Exactly solvable pieces for the mixed-spin (3/2, 1) Heisenberg model on the bond-decorated kagome lattice

Spins 3/2 (A sites) and 1 (B sites) sit on the infinite kagome lattice with an extra site on every bond. Its 2D cell has nine sites (A1 to A3, B1 to B6), and B2(0,−1) is B2 shifted by (0,−1) cells. Each cell's twelve bonds are equivalent, with J = 1: A1–B1, A1–B2, A1–B4, A1–B5, A2–B1, A2–B2(0,−1), A2–B3, A2–B6(−1,0), A3–B3, A3–B4, A3–B5(1,−1), A3–B6.
H = Σ J Sᵢ·Sⱼ counts each bond once, with ħ = 1. Bound the ground-state energy per site, e.

Decimal bounds are rounded outwards (lower ones down, upper ones up). Gaps and percentages come from the printed numbers.

Let c be the mean of ⟨S·S⟩ over the bonds. There are 4/3 bonds per site, so e = (4/3)c. An operator inequality on a small piece, averaged over its symmetry copies, constrains c in any state. Minimizing e under such constraints gives a lower bound. A piece's sites are numbered as listed, and a sum of spins shares its letter with its quantum number.

Single bonds allow −5/2 ≤ c ≤ 3/2 for spins 1 and 3/2, so e ≥ −10/3, with the optimum c = −5/2.

Stars.
(a) On the four-arm star {A1, B1, B2, B4, B5}, K = S₂+S₃+S₄+S₅ and T = S₁+K give S₁·K = (1/2)T(T+1) − (1/2)K(K+1) − 15/8, with minimum −15/2 at (K, T) = (4, 5/2) (next −6 at (3, 3/2), then −9/2 at (2, 1/2)). Its four bonds give 4c ≥ −15/2, which the last optimum's −10 violates.
By (a), e = (1/3)(4c) ≥ −5/2, now at c = −15/8.

Trial states give upper bounds.
Put B1, B2, B3, B4, B5 and B6 down and A1, A2 and A3 up in every cell. Then 12 of 12 bonds are antiparallel, so c = −3/2 and e ≤ −2.
On each antiparallel bond, with i up and j down, now apply exp(−2iθ SˣᵢSʸⱼ), and write s = sin θ, u = cos θ. These gates commute, and a partner of spin S shortens a site's mean spin by u^(2S). Summing 2S over a site's partners gives m = 8 (A1, A2, A3) and 6 (B1, B2, B3, B4, B5, B6). With g = uᵐ⁻¹, a gated bond's ⟨S·S⟩ is multiplied by gᵢgⱼ + s(gᵢ + gⱼ):
  c = −(3/2)u¹² − (3/2)su⁵ − (3/2)su⁷
At s = 0.15, c ≈ −1.72889 and e ≤ −2.3051.

Each row keeps the pieces above it, except in the last column. Gaps run from the exact fractions above to the −2.3051 of the gated state, relative to its magnitude.
pieces added | inequalities kept for these pieces (the strongest for each left side) | e ≥ | gap | e ≥ from these and single bonds
single bonds | 2 | −3.3334 | 45% | −3.3334
stars | 1 | −2.5000 | 8.5% | −2.5000

So −2.5000 ≤ e ≤ −2.3051.